The vorticity at which a superconducting disc nucleates in a non-uniform field

The linearized Ginzburg–Landau operator H = (−i∇ − A)² − 16r² acts on the continuum disc r < 1, with ∂ψ/∂r = −2ψ at r = 1. The field is B = 8r², plus a line of 2/3 flux quanta at the centre, where ψ vanishes, so A_φ = (2/3)/r + 2r³. Which angular factor e^(imφ) has the lowest level E, and what is E?

Bounds are rounded outwards (lower ones down, upper ones up). Gaps come from the printed numbers.

The enclosed flux is Φ = 2/3 + 2r⁴ quanta, and sector m has the potential (m − Φ)²/r² − 16r². Since 2/3 ≤ Φ ≤ 8/3, any m < 0 or m > 3 has a higher potential everywhere than the nearer of those two, and can't be lowest. Put x = r² and write the radial function as r^|m − 2/3| f(x). For f > 0 obeying the boundary conditions, a sector's lowest level lies within the range of Hf/f (Barta). When its numerator and denominator are expanded in x^j(1 − x)^(n − j), with n the larger degree, Hf/f is a weighted mean of the ratios of their coefficients. Numerical solutions suggest separating the sectors at −2.5.

m = 1: Hf = [−12x f″ − 16f′ − (52x − 12x³)f]/3, with f′(1) = −(7/6)f(1).
  f = 7 + 8x − 12x² + 3x³, f′ = 8 − 24x + 9x²,
  Hf/f = (−128 + 308x − 776x² + 708x³ − 60x⁴ − 144x⁵ + 36x⁶)/(21 + 24x − 36x² + 9x³).
The ratios are −128/21 ≈ −6.10, −460/150 ≈ −3.07, −1156/399 ≈ −2.90, −1876/525 ≈ −3.57, −1432/366 ≈ −3.91, −472/129 ≈ −3.66, −56/18 ≈ −3.11, all below −2.5.

m = 0: Hf = [−12x f″ − 20f′ − (40x − 12x³)f]/3, with f′(1) = −(4/3)f(1).
  f = 7 − 4x, f′ = −4,
  Hf/f = (80 − 280x + 160x² + 84x³ − 48x⁴)/(21 − 12x).
The ratios are 80/21 ≈ 3.81, 40/72 ≈ 0.56, −200/90 ≈ −2.22, −116/48 ≈ −2.42, −4/9 ≈ −0.44, all above −2.5.

m = 2: Hf = [−12x f″ − 28f′ − (64x − 12x³)f]/3, with f′(1) = −(5/3)f(1).
  f = 6 + x − 6x² + 2x³, f′ = 1 − 12x + 6x²,
  Hf/f = (−28 + 96x − 376x² + 456x³ − 116x⁴ − 72x⁵ + 24x⁶)/(18 + 3x − 18x² + 6x³).
The ratios are −28/18 ≈ −1.56, −72/111 ≈ −0.65, −316/267 ≈ −1.18, −648/324 ≈ −2.00, −464/210 ≈ −2.21, −128/69 ≈ −1.86, −16/9 ≈ −1.78, all above −2.5.

m = 3: Hf = [−12x f″ − 40f′ − (76x − 12x³)f]/3, with f′(1) = −(13/6)f(1).
  f = 19 − 13x, f′ = −13,
  Hf/f = (520 − 1444x + 988x² + 228x³ − 156x⁴)/(57 − 39x).
The ratios are 520/57 ≈ 9.12, 636/189 ≈ 3.37, −224/225 ≈ −1.00, −48/111 ≈ −0.43, 136/18 ≈ 7.56, all above −2.5.

So the ground state has m = 1. Polynomials fitted to flatten Hf/f about the numerical energies, checked exactly, for it and for m = 2, which lies about 1.91 higher:
degree | E ≥ | E ≤ | m = 2 level ≥ | ≤ | E's gap/splitting | seconds
3 | −4.04 | −3.16 | −2.04 | −1.36 | 0.46 | 0.01
4 | −3.70 | −3.53 | −1.82 | −1.58 | 0.089 | 0.01
6 | −3.6165 | −3.6129 | −1.7094 | −1.7048 | 0.0019 | 0.02
8 | −3.614739 | −3.614691 | −1.707175 | −1.707118 | 2.5e-5 | 0.02
11 | −3.614715148 | −3.614715129 | −1.707146187 | −1.707146175 | 9.9e-9 | 0.03

The candidate sectors' lowest levels are about −0.316 (m = 0), −3.615 (m = 1), −1.707 (m = 2) and 2.589 (m = 3).

The lowest sector as B is scaled, with the flux line fixed:
factor | m | lower | upper
0.3 | 1 | −4.0639 | −4.0638
0.55 | 1 | −4.0187 | −4.0186
0.85 | 1 | −3.7938 | −3.7937
1 | 1 | −3.6148 | −3.6147
1.1 | 1 | −3.4721 | −3.4720